Choosing moments to bound the energy of a 12-site piece of the triangular lattice in the attractive Hubbard model

The sites, with one orbital each, lie on a triangular grid:

   1   2   3   4
 5           6   7
   8   9  10
        11  12

The 16 nearest-neighbour bonds are 1–2–3–4, 6–7, 8–9–10–11–12, 1–5, 3–6, 4–6, 4–7, 5–8, 6–10, 9–11 and 10–12. The Hamiltonian is H = −t Σ hᵢⱼ + U Σ nᵢ↑nᵢ↓, where hᵢⱼ = Σσ (c†ᵢσ cⱼσ + h.c.) hops along a bond. Here t = −1 and U = −2, so energies are in units of |t|.

E₀ is the lowest energy of this finite lattice model with 12 electrons. Which of 11 families of constraints raise a lower bound on it most?

Bounds are rounded outwards (lower ones down, upper ones up), and in the table of candidates, shares between 1.5% and 2% are rounded down. Unless stated otherwise, gaps and percentages come from the printed numbers.

The one-electron levels are −2.181, −1.758, −1.670, −1.260, −0.839, −0.424, −0.278, 0.313, 0.971, 1.703, 2.418 and 3.005, so 12 free electrons close a shell below a gap of 0.146, at a total of −16.26. With the interaction, the best determinant found gives E₀ ≤ −22.750, and a Lanczos vector of spin 0 over 853,776 determinants gives E₀ ≤ −23.436. Their difference, 0.686, serves as the correlation energy.

A ground state makes the matrix ⟨A†B⟩ positive semidefinite for A, B in any list of operators, and has ⟨A†(Σnᵢ − 12)⟩ = 0, so the least ⟨H⟩ under these conditions is a lower bound. The first list has 1, cᵢσ, nᵢ, nᵢ↑nᵢ↓, cᵢ↑cᵢ↓, the spins Sᵢ and their adjoints. Averaging over spin rotations and the symmetry (1↔5, 2↔8, 3↔9, 4↔11, 6↔10, 7↔12) leaves 258 unknown moments, and the bound is −28.263, which up to rounding is the free value plus U for six pairs. No state has the optimal moments found. They make site 6 empty, single and double with probabilities p₀ = 0.336, p₁ = 0.000 and p₂ = 0.664, for which Cauchy–Schwarz limits √(⟨h₃₆⟩² + ⟨h₄₆⟩² + ⟨h₆₇⟩² + ⟨h₆,₁₀⟩²) to √(8p₁)(√p₀ + √p₂) = 0.00, yet they have √(0.740² + 1.236² + 1.080² + 0.478²) = 1.86.

At site 3 the equations of motion are
  [c₃↑, H] = c₂↑ + c₄↑ + c₆↑ − 2n₃↓c₃↑,
  [n₃↓c₃↑, H] = −2n₃↓c₃↑ + (n₃↓c₂↑ − S⁻₃c₂↓ + c†₂↓c₃↑c₃↓) + (n₃↓c₄↑ − S⁻₃c₄↓ + c†₄↓c₃↑c₃↓) + (n₃↓c₆↑ − S⁻₃c₆↓ + c†₆↓c₃↑c₃↓).
They suggest some of these 11 candidates, each taken together with adjoints, spin-rotated images and i ↔ j:
- Hubbard operators: nᵢ↓cᵢ↑ on the 12 sites
- bond hops: c†ᵢσ cⱼσ′ on the 16 bonds
- bond pairs: cᵢσ cⱼσ′ on the 16 bonds
- charge-dressed electrons: nᵢcⱼ↑ on the 16 bonds
- pair-dressed holes: c†ⱼ↓cᵢ↑cᵢ↓ on the 16 bonds
- spin twists: Sᵢ×Sⱼ on the 16 bonds
- assisted hops: Σσ (nᵢ,−σ − ½)c†ᵢσ cⱼσ on the 16 bonds
- distant pair dressings: c†ₖ↓cᵢ↑cᵢ↓ on the 16 pairs i, k two bonds apart
- distant hops: c†ᵢσ cₖσ′ on the 16 pairs i, k two bonds apart
- two-site density matrices: ρ ⪰ 0 on the 16 bonds
- three-site density matrices: ρ ⪰ 0 on the 22 connected triples

Each round tries every candidate left. The table gives the share of the remaining gap that it closes, and the best is kept. A row ends when its family is kept, and too large means over 3500 moments. Nothing tried in round 5 reaches 2%, so we stop there. Figures for sets whose bounds aren't printed use unrounded values.

candidate | round 1 | round 2 | round 3 | round 4 | round 5
Hubbard operators | 85%
bond hops | 78% | 9% | 6% | 1% | 1.9%
bond pairs | 0% | 0% | 0% | 1% | 0.5%
charge-dressed electrons | 0% | 32%
pair-dressed holes | 0% | 14% | 45%
spin twists | 0% | 0% | 0% | 0% | 0%
assisted hops | 46% | 1% | 0.2% | 0% | too large
distant pair dressings | 0% | 11% | 23% | 17%
distant hops | 5% | 0% | 0% | <0.1% | 0.1%
two-site density matrices | 34% | 2% | 1% | 0% | 0%
three-site density matrices | 66% | 24% | 16% | 7% | too large

round | added | moments | largest block | seconds for the kept set | E₀ ≥ | gap/correlation energy
1 | Hubbard operators | 360 | 12 | 0.09 | −24.164 | 106%
2 | charge-dressed electrons | 894 | 28 | 0.6 | −23.928 | 72%
3 | pair-dressed holes | 1793 | 44 | 3.1 | −23.706 | 39%
4 | distant pair dressings | 3049 | 60 | 11 | −23.661 | 33%

The charge-dressed electrons work together with the Hubbard operators: they raise the bound by under 0.001 in round 1, but by 0.236 in round 2. Once the Hubbard operators are in, the gain from bond hops falls from 3.788 to 0.067. Leaving one family out of the final set multiplies its gap by 22 (Hubbard operators), 2.4 (charge-dressed electrons), 1.68 (pair-dressed holes) and 1.20 (distant pair dressings).

Here are some uncertified moments of the optima found, beside the symmetry-averaged trial state's.

moment | round 1 | round 2 | round 4 | trial state
⟨n₁⟩ | 0.870 | 0.864 | 0.826 | 0.786
⟨n₂⟩ | 0.889 | 0.885 | 0.880 | 0.911
⟨n₃⟩ | 0.869 | 0.859 | 0.801 | 0.721
⟨n₄⟩ | 1.303 | 1.333 | 1.391 | 1.432
⟨n₆⟩ | 1.186 | 1.194 | 1.266 | 1.337
⟨n₇⟩ | 0.884 | 0.865 | 0.836 | 0.812
⟨n₁↑n₁↓⟩ | 0.294 | 0.285 | 0.256 | 0.228
⟨n₂↑n₂↓⟩ | 0.306 | 0.295 | 0.282 | 0.285
⟨n₃↑n₃↓⟩ | 0.294 | 0.278 | 0.236 | 0.189
⟨n₄↑n₄↓⟩ | 0.516 | 0.517 | 0.536 | 0.551
⟨n₆↑n₆↓⟩ | 0.447 | 0.436 | 0.459 | 0.490
⟨n₇↑n₇↓⟩ | 0.338 | 0.315 | 0.281 | 0.253
⟨h₁₂⟩ | −1.176 | −1.197 | −1.222 | −1.302
⟨h₁₅⟩ | −1.147 | −1.129 | −1.079 | −0.966
⟨h₂₃⟩ | −1.133 | −1.115 | −1.101 | −1.030
⟨h₃₄⟩ | −0.840 | −0.858 | −0.844 | −0.842
⟨h₃₆⟩ | −0.729 | −0.756 | −0.760 | −0.766
⟨h₄₆⟩ | −0.953 | −0.939 | −1.044 | −1.099
⟨h₄₇⟩ | −1.026 | −1.025 | −0.973 | −0.950

With the multipliers checked in interval arithmetic, the families kept give −23.661 ≤ E₀ ≤ −23.436. For other values of U, here is the bracket with the first list and Hubbard operators, and the share of it that one more family closes.

U | −8 | 1 | 2 | 4 | 8 | 16
E₀ ≤ | −52.822 | −13.342 | −10.914 | −7.556 | −4.406 | −2.329
E₀ ≥ | −54.423 | −13.818 | −11.988 | −9.406 | −6.392 | −3.720
bond hops | 7% | 10% | 11% | 14% | 17% | 16%
bond pairs | 0% | 0% | 0% | 0.4% | 2% | 3%
charge-dressed electrons | 43% | 17% | 14% | 16% | 19% | 17%
pair-dressed holes | 22% | 9% | 7% | 8% | 8% | 5%
spin twists | 0% | 0% | 0% | 0% | 0% | 0%
assisted hops | 12% | <0.1% | 1% | 6% | 14% | 21%
distant pair dressings | 5% | 9% | 5% | 2% | 1% | 0.1%
distant hops | 0% | 0% | 0% | 0% | 0% | 0%
two-site density matrices | 7% | 0.2% | 0.4% | 3% | 7% | 10%
three-site density matrices | 43% | 27% | 28% | 34% | 44% | 52%